The Neumann gap of a polyomino of 17 squares

· · A B C ·
D E F G H ·
I J K L M N
· O P Q · ·

With ∂ψ/∂n = 0 on the boundary of these 17 unit squares, the continuum −∇² has λ₁ = 0. Bound λ₂. Where does the comparison with a graph lose?

Bounds are rounded outwards (lower ones down, upper ones up). Widths come from the printed bounds.

Let m be the mean of ψ on a square. Over adjacent pairs, Σ(m − m′)² ≤ ∫|∇ψ|², and the variance within the squares is at most ∫|∇ψ|²/π². Adding the variances between and within them gives 1/λ₂ ≤ 1/a + 1/π², where a is the gap of the squares' graph Laplacian.

Dropping BG, CH, IJ, JK, KL, LM, OP and PQ leaves a tree. Join every pair of squares by its path. By Cauchy–Schwarz, 17/a is at most the largest total length of the paths through one link.

link | smaller side | sizes | each side's summed distances to it | total length
FG | GHLMNQ | 6, 11 | 9, 20 | 6×11 + 11×9 + 6×20 = 285
EF | DEIJO | 5, 12 | 6, 24 | 5×12 + 12×6 + 5×24 = 252
GH | HMN | 3, 14 | 3, 34 | 3×14 + 14×3 + 3×34 = 186
AF | ABC | 3, 14 | 3, 29 | 3×14 + 14×3 + 3×29 = 171
HM | MN | 2, 15 | 1, 48 | 2×15 + 15×1 + 2×48 = 141
AB | BC | 2, 15 | 1, 43 | 2×15 + 15×1 + 2×43 = 131
DE | DI | 2, 15 | 1, 39 | 2×15 + 15×1 + 2×39 = 123
EJ | JO | 2, 15 | 1, 39 | 2×15 + 15×1 + 2×39 = 123
GL | LQ | 2, 15 | 1, 37 | 2×15 + 15×1 + 2×37 = 119
FK | KP | 2, 15 | 1, 32 | 2×15 + 15×1 + 2×32 = 109
MN | N | 1, 16 | 0, 63 | 16 + 63 = 79
BC | C | 1, 16 | 0, 58 | 16 + 58 = 74
DI | I | 1, 16 | 0, 54 | 16 + 54 = 70
JO | O | 1, 16 | 0, 54 | 16 + 54 = 70
LQ | Q | 1, 16 | 0, 52 | 16 + 52 = 68
KP | P | 1, 16 | 0, 47 | 16 + 47 = 63

So a ≥ 17/285 and λ₂ ≥ 0.0592. The full Laplacian has the diagonal (2, 3, 2, 2, 3, 4, 4, 3, 2, 4, 4, 4, 3, 1, 2, 3, 2). With 0.327 taken off it, the pivots are 1.67, 2.08, 1.19, 1.67, 2.08, 2.35, 2.16, 0.696, 0.820, 0.480, −5.58, 5.97, 2.76, 0.310, 0.665, 0.095, 0.454. Only K's is negative, so a > 0.327 and λ₂ ≥ 0.316. From above, try a bilinear ψ with these corner values:

  ·   ·   4   7  14  16   ·
−22 −18  −4   6  13  16   ·
−22 −18  −9   2  12  19  24
−22 −17 −11  −2   7  20  24
  · −14 −11  −3   0   ·   ·

Summed from A to Q, ∫|∇ψ|² = (424 + 300 + 40 + 96 + 856 + 784 + 480 + 172 + 124 + 348 + 658 + 664 + 660 + 124 + 144 + 436 + 348)/6 = 3329/3, ∫ψ² = (580 + 3750 + 7852 + 14448 + 5824 + 448 + 2688 + 8182 + 14104 + 6978 + 1228 + 1144 + 7890 + 17092 + 6390 + 1858 + 174)/36 = 50315/18 and ∫ψ = 3/4. Without its mean, ψ gives λ₂ ≤ 0.397. On triangles of diameter h, Crouzeix–Raviart elements with Liu's correction, and conforming linear ones, give these lower and upper bounds:

h | edges | lower | upper | width/upper | time
1 | 112 | 0.341 | 0.397 | 14% | 20 ms
1/2 | 428 | 0.358 | 0.379 | 5.5% | 20 ms
1/4 | 1672 | 0.3642 | 0.3717 | 2.0% | 50 ms
1/8 | 6608 | 0.3664 | 0.3693 | 0.79% | 0.4 s (also bounding λ₃ to λ₆)

Test each step on an accurate normalized trial state, of energy 0.3678 (uncertified). Its Σ(m − m′)² is 0.3216, which is 87% of that energy. Its means carry 97.1% of the norm, and their Rayleigh quotient on the graph is 0.331, against a ≈ 0.328. The largest jumps in m are 0.21 at EF, 0.19 at LM, 0.18 at KL and 0.18 at FG.